Onsager's bound for 80 line charges in an anisotropic harmonic trap

80 classical line charges (or point vortices) move in a plane: 40 of kind A (charge q = 1) and 40 of kind B (charge q = 3). A pair at distance r has the energy −qq′ ln r, and the trap gives each particle q(x² + 3y²)/2. Enclose the lowest energy E₀.

Bounds are rounded outwards (lower ones down, upper ones up). Gaps come from the printed bounds.

Onsager's idea is to smear each charge over a disc of radius a. By Newton's theorem that can only lower the repulsions, and it adds the self-energy q²(1/8 − ½ ln a). The result is a charged fluid, whose energy is convex in its density, so it can't lie below the fluid's equilibrium.

The fluid. A uniform ellipse with charge Q = 160 and semi-axes X, Y has the inner field 2Q(x/X, y/Y)/(X + Y). To cancel the trap it needs X(X + Y) = 320 and Y(X + Y) = 320/3. So (X + Y)² = 1280/3, X = 15.4919 and Y = 5.164. Its energy is Q²[3/8 − ½ ln((X + Y)/2)] = 25600[3/8 − ¼ ln(320/3)] = −20286.14.

Smearing also raises a particle's trap energy by (1/2)qa². The two costs are least at a² = (1/2)q, when the disc has the fluid's density, and then total q²(3/8 − ½ ln a). The table uses the unrounded a.
kind | a | cost each | cost in all
A | 0.7071 | 0.54829 | 21.93
B | 1.2247 | 2.4627 | 98.51
Subtracting 120.44 gives E₀ ≥ −20406.58.

The best of 300 numerical descents gives −20406.58 ≤ E₀ ≤ −20405.49. Smearing adds 50.00 to each of its second moments Σqx², which the table compares with the fluid's.
axis | fluid's edge | farthest particle | fluid's moment | crystal's | smeared crystal's
x | 15.49 | 14.96 | 9600 | 9547 | 9597
y | 5.16 | 4.69 | 1067 | 1018 | 1068

Overlapping discs account for 10.5% of the gap (uncertified, from unrounded values): 22 AA pairs within 1.41, the closest at 1.13 (1.2%); 87 AB pairs within 1.93, the closest at 1.66 (4.8%) and 54 BB pairs within 2.45, the closest at 2.16 (4.5%). The rest is the smeared crystal's energy above the fluid's. Relative to Σq² = 400, the gap is 0.27%. Other shapes, each at its best size, do no better:
smearing | lower bound | gap
hollow rings | −20425.9 | 5.1%
Gaussian clouds | −20414.30 | 2.2%
discs of one radius, 1.118 | −20413.83 | 2.1%